Two bosons on a ring with a well

Two bosons (ħ = m = 1) move in the continuum on a ring of circumference 8, with −4 ≤ x ≤ 4, in the potential v(x) = −2χ[−0.25, 0.25], where χ is 1 on its interval and 0 elsewhere. They have the softened dipolar repulsion w(r) = 1/(r² + 1)^(3/2) along the chord r = (8/π)|sin(πΔx/8)|. E is the lowest level without flux. What does a flux Φ of half a quantum do?

Bounds, including those on w and one-particle levels, are rounded outwards (lower ones down, upper ones up). Tabulated gaps come from the printed numbers.

The lowest one-particle levels are:
Φ | orbital | free wavenumber | energy to first order in v | certified at least
0 | 1 | 0 | 0 − 0.125 | −0.381
0 | 2, 3 | ±(1/4)π | 0.308 − 0.125 ± 0.122 | 0.141, 0.304
0 | 4, 5 | ±(1/2)π | 1.234 − 0.125 ± 0.113 | 1.037, 1.220
½ | 1, 2 | ±(1/8)π | 0.077 − 0.125 ± 0.124 | −0.378, 0.076
Dropping w gives E ≥ −2 × 0.381 = −0.762, and w ≥ w(8/π) ≥ 0.048 raises that to −0.714.

A preliminary trial state gives E ≤ −0.32. Bazley's inequality w ≥ P[P(w + c)⁻¹P]⁻¹P − c holds for any projection P and shift c > 0. If P keeps the orbital products with energy under the cutoff −0.32 + c, all others stay at or above −0.32, and a finite matrix gives the bound. For the orbitals (1,1) alone, ⟨w⟩ ≈ 0.557 would become 1/1.669 − 0.2 ≈ 0.399 at c = 0.2. The cutoff −0.12 keeps (1,1) and (1,2), where 1/(w + 0.2) ≈ [[1.669, −0.579], [−0.579, 3.349]]. From unrounded entries and orbital energies, H becomes [[−0.323, 0.110], [0.110, −0.121]], which gives −0.372. The best trial state's main configurations in the first eight orbitals have these uncertified weights.
orbitals | energy | in that matrix's lowest state | in the best trial state
(1,1) | −2 × 0.381 = −0.762 | 0.8375 | 0.7169
(1,2) | −0.381 + 0.141 = −0.240 | 0.1625 | 0.2692
(3,3) | 2 × 0.304 = 0.608 | left out | 0.0054
(2,2) | 2 × 0.141 = 0.282 | left out | 0.0038
(1,4) | −0.381 + 1.037 = 0.656 | left out | 0.0024
(3,5) | 0.304 + 1.220 = 1.524 | left out | 0.0008
(2,4) | 0.141 + 1.037 = 1.178 | left out | 0.0004
all others | – | under 0.0005 | 0.0011

Rayleigh–Ritz gives upper bounds, and gaps are relative to w's effect, 0.436.
c | cutoff | states | lower | upper | gap | time
0.2 | −0.12 | 2 | −0.372 | −0.305 | 15% | 30 ms
1 | 0.68 | 7 | −0.335 | −0.320 | 3.4% | 30 ms
3 | 2.68 | 17 | −0.3275 | −0.3249 | 0.60% | 30 ms
10 | 9.68 | 54 | −0.32656 | −0.32626 | 0.069% | 40 ms
30 | 29.68 | 155 | −0.32654 | −0.32633 | 0.048% | 60 ms
At the fixed cutoff 9.68, c = 0.5 gives −0.32752, c = 5 gives −0.32665, c = 10 gives −0.32656 and c = 11 gives only the omitted states' 9.68 − 11 = −1.32. Altogether −0.32654 ≤ E ≤ −0.32633. Even without w, the enclosures of the orbital energies would leave a gap of 0.00029.

The same method encloses the other state.
state | bound without w | main orbitals and weight | lower | upper | minus E
lowest level at Φ = ½ | −0.756 | (1,1), 91% | −0.25599 | −0.25574 | [0.07034, 0.07080]
The flux raises the ground state by between 0.07034 and 0.07080.

Other repulsions give:
w | ground state at Φ = 0 | at Φ = ½ | shift
0.1/(r² + 1)^(3/2) | [−0.70572, −0.70543] | [−0.69808, −0.69778] | [0.00735, 0.00794]
0.25/(r² + 1)^(3/2) | [−0.62689, −0.62660] | [−0.61557, −0.61527] | [0.01103, 0.01162]
0.5/(r² + 1)^(3/2) | [−0.50693, −0.50667] | [−0.48509, −0.48481] | [0.02158, 0.02212]
1.5/(r² + 1)^(3/2) | [−0.22347, −0.22330] | [−0.13566, −0.13549] | [0.08764, 0.08798]